Bottom of the lowest band, from local energies, in a tetragonal lattice with space group P4̄b2

A particle in the infinite continuum has H = −∇² + V, where

V = 0.5 C₁ − 0.2 C₂ − 0.2 C₃
C₁ = cos z
C₂ = cos 2x sin z − cos 2y sin z
C₃ = sin 2x sin y − sin x sin 2y

The coordinates are the phases bᵢ·r of the cell's reciprocal basis, so ∇² = ∂x² + ∂y² + 0.75∂z², with energies in units of ħ²b₁²/2m. Reciprocal vectors G = (h, j, l) have integer entries, and |G|² = h² + j² + 0.75l². Bound the least energy E₀, which is measured from V's mean.

Bounds are rounded outwards (lower ones down, upper ones up). Percentages come from the printed numbers.

Term by term V ≥ −(0.5×1 + 0.2×2 + 0.2×2) = −1.3, and subdividing the cell proves V ≥ v = −0.808. To improve on E₀ ≥ −0.808, write H = (∇ + ∇S)†·(∇ + ∇S) + ε, with S real and periodic. Here ε = V + ∇²S − |∇S|² is the local energy of exp(−S). The first term is nonnegative and annihilates exp(−S), so min ε ≤ E₀ ≤ max ε (Barta).

Build S from C₁, C₂ and C₃. Each symmetrized wave C below has −∇²C = tC, so its coefficient in ∇Cᵢ·∇Cⱼ is that in CᵢCⱼ times (tᵢ + tⱼ − t)/2.

wave | t | size at most
C₁ | 0.75 | 1
C₂ | 4.75 | 2
C₃ | 5 | 2
C₄ = cos x cos y | 2 | 1
C₅ = cos 2z | 3 | 1
C₆ = cos 2x + cos 2y | 4 | 2
C₇ = sin 2x sin y cos z − sin x sin 2y cos z | 5.75 | 2
C₈ = sin 2x sin y sin z + sin x sin 2y sin z | 5.75 | 2
C₉ = cos 2x sin 2z − cos 2y sin 2z | 7 | 2
C₁₀ = cos 2x cos 2y | 8 | 1
C₁₁ = cos 3x cos y + cos x cos 3y | 10 | 2
C₁₂ = cos 2x cos 2y cos 2z | 11 | 1
C₁₃ = sin 3x sin 2y sin z + sin 2x sin 3y sin z | 13.75 | 2
C₁₄ = cos 4x + cos 4y | 16 | 2
C₁₅ = sin 4x sin y sin z + sin x sin 4y sin z | 17.75 | 2
C₁₆ = cos 3x cos 3y | 18 | 1
C₁₇ = cos 4x cos 2z + cos 4y cos 2z | 19 | 2
C₁₈ = cos 4x cos 2y + cos 2x cos 4y | 20 | 2

C₁² = 1/2 + (1/2) C₅, so |∇C₁|² = 3/8 − (3/8) C₅
C₁C₂ = (1/2) C₉, so ∇C₁·∇C₂ = −(3/8) C₉
C₁C₃ = C₇, so ∇C₁·∇C₃ = 0
C₂² = 1/2 − (1/2) C₅ − C₁₀ + C₁₂ + (1/4) C₁₄ − (1/4) C₁₇, so |∇C₂|² = 19/8 − (13/8) C₅ − (3/4) C₁₀ − (3/4) C₁₂ − (13/16) C₁₄ + (19/16) C₁₇
C₂C₃ = (1/2) C₈ − (1/2) C₁₃ + (1/2) C₁₅, so ∇C₂·∇C₃ = C₈ + C₁₃ − 2 C₁₅
C₃² = 1/2 − (1/2) C₄ − (1/4) C₆ + (1/2) C₁₁ − (1/4) C₁₄ − (1/2) C₁₆ + (1/4) C₁₈, so |∇C₃|² = 5/2 − 2 C₄ − (3/4) C₆ + (3/4) C₁₄ + 2 C₁₆ − (5/4) C₁₈

For S = s₁C₁ + s₂C₂ + s₃C₃, ε has mean −0.375 s₁² − 2.375 s₂² − 2.5 s₃², and its terms include C₁ times 0.5 − 0.75 s₁, C₂ times −0.2 − 4.75 s₂ and C₃ times −0.2 − 5 s₃.

The coefficients 2/3, −4/95 and −0.04 would make ∇²S cancel V. Tuned for a term-by-term estimate, S = 0.46 C₁ − 0.042 C₂ − 0.04 C₃ gives
ε = −0.0875395 + 0.155 C₁ − 0.0005 C₂ + 0.0032 C₄ + 0.0822165 C₅ + 0.0012 C₆ − 0.00336 C₈ − 0.01449 C₉ + 0.001323 C₁₀ + 0.001323 C₁₂ − 0.00336 C₁₃ + 0.00023325 C₁₄ + 0.00672 C₁₅ − 0.0032 C₁₆ − 0.00209475 C₁₇ + 0.002 C₁₈.
The waves add up to at most 0.3142 in size, so E₀ ≥ −0.402.

Tuned for the true minimum, S = 0.43 C₁ − 0.039 C₂ − 0.04 C₃ gives
ε = −0.076949875 + 0.1775 C₁ − 0.01475 C₂ + 0.0032 C₄ + 0.071809125 C₅ + 0.0012 C₆ − 0.00312 C₈ − 0.0125775 C₉ + 0.00114075 C₁₀ + 0.00114075 C₁₂ − 0.00312 C₁₃ + 0.0000358125 C₁₄ + 0.00624 C₁₅ − 0.0032 C₁₆ − 0.0018061875 C₁₇ + 0.002 C₁₈.
Subdivision proves −0.219 ≤ ε ≤ 0.18 everywhere.

Since min ε is concave in S, it can be maximized numerically, and then proved by subdivision. The listed waves join S in order of their terms' sizes in the last ε above. The shortfall is measured from the upper end of −0.15078 ≤ E₀ ≤ −0.15077, which Ritz's method and a Schur complement give in 471 fully symmetric functions (the ground state is positive, so it has that symmetry).

waves in S | rounded coefficients of C₁, C₂, C₃ | E₀ ≥ | relative shortfall | time
C₁, C₂ and C₃ | 0.43, −0.039, −0.039 | −0.219 | 45% | 82 ms
+ C₅, C₉ | 0.54, −0.041, −0.040 | −0.180 | 19% | 0.2 s
+ C₈, C₁₃, C₁₅ | 0.55, −0.041, −0.040 | −0.173 | 15% | 0.5 s
+ C₄, C₆, C₁₆, C₁₇, C₁₈ | 0.55, −0.041, −0.040 | −0.167 | 11% | 3.3 s
+ C₇, C₁₀, C₁₁, C₁₂, C₁₄ | 0.55, −0.041, −0.040 | −0.166 | 10% | 0.6 s
+ 18 more from the previous row's ε | 0.60, −0.042, −0.040 | −0.1525 | 1.1% | 1.2 s

The dual of the first row minimizes the energy over densities subject only to the uncertainty relation ⟨−∇²⟩ ≥ (9/64) ⟨C₁⟩²/⟨3/8 − (3/8) C₅⟩ and those for other mixtures of C₁, C₂ and C₃. These means are uncertified:

mean of | relaxed density | ground state
C₁ | −0.57 | −0.50
C₂ | 0.10 | 0.04
C₃ | 0.13 | 0.04
−∇² | 0.11 | 0.12

Second-order perturbation theory gives −0.5²×(1/2)/0.75 − 0.2²×(1/2)/4.75 − 0.2²×(1/2)/5 ≈ −0.1749, which is provably too low, by about 16% of |E₀|.